Inner projections for two electrons on a sphere

Two electrons on the surface of a sphere in ℝ³ have H = −½(∇₁² + ∇₂²) + V, with V = 2/r along the chord r, for unit radius. For a radius of 2 bohr the energy is E/4 hartree. E is the second level of symmetry ³P°, whose states are functions of r times z₁ − z₂.

Bounds are rounded outwards (lower ones down, upper ones up). Gaps come from the printed numbers.

Write the state as f(r) times the free state with orbital momenta 0 and 1. On f, H = 1 + K + V, and means ⟨…⟩ have the weight r³ on [0, 2]. Here Krᵏ = ¼k(k + 4) rᵏ − k(k + 2) rᵏ⁻², so Kr = −3/r + (5/4)r and Kr² = −8 + 3r². Its levels are 0, 3, 8, 15, … ⟨Krᵏ⟩ = 0 and ⟨r⟩ = 8/5 give ⟨r⁻¹⟩ = 2/3, ⟨r²⟩ = 8/3, ⟨r³⟩ = 32/7, ⟨r⁴⟩ = 8 and ⟨r⁵⟩ = 128/9.

Schwarz's inequality gives V ≥ |g⟩⟨g|/⟨g²/V⟩ for any g. Choosing g = (K − ε)f makes this weaker repulsion solvable: it lifts as many of K's levels above ε as the quadratic form G = ⟨fg⟩ + ⟨g²/V⟩ has negative directions. Try f = 1 − (3/8)r², with Kf = 3 − (9/8)r² and 1/V = r/2:
⟨f²⟩ = ⟨1 − (3/4)r² + (9/64)r⁴⟩ = 1 − 2 + 9/8 = 1/8
⟨rf²⟩ = ⟨r − (3/4)r³ + (9/64)r⁵⟩ = 8/5 − 24/7 + 2 = 6/35.
So G = (3/35)(ε − 3)² − (1/8)(ε − 3), negative from 3.000 to 4.458. Hence E − 1 ≥ 4.458.

At ε = 4.681, one of two levels must be lifted:
f = 1 + 1.54r − 1.27r²
g = −4.62/r + 5.479 − 5.28374r + 2.13487r²
⟨fg⟩ ≈ −0.8277165
⟨g²/V⟩ ≈ 0.8276756.
G ≈ −0.0000409 < 0, so E − 1 ≥ 4.681. Bazley's projection on 2, 3, 4, 8 and 16 of K's eigenfunctions gives 4.560, 4.663, 4.684, 4.6971 and 4.69891.

Building f from the first n of 1, r, r², …, with Rayleigh–Ritz in the same, encloses E − 1. Gaps are relative to V's shift of this level, about 1.70.
n | lower | upper | gap | time
3 | 4.681 | 4.704 | 1.4% | 10 ms
4 | 4.699174 | 4.699188 | 0.00082% | 20 ms
6 | 4.6991858966 | 4.6991858980 | 8.2×10⁻⁸% | 20 ms
So 5.6991858966 ≤ E ≤ 5.6991858980.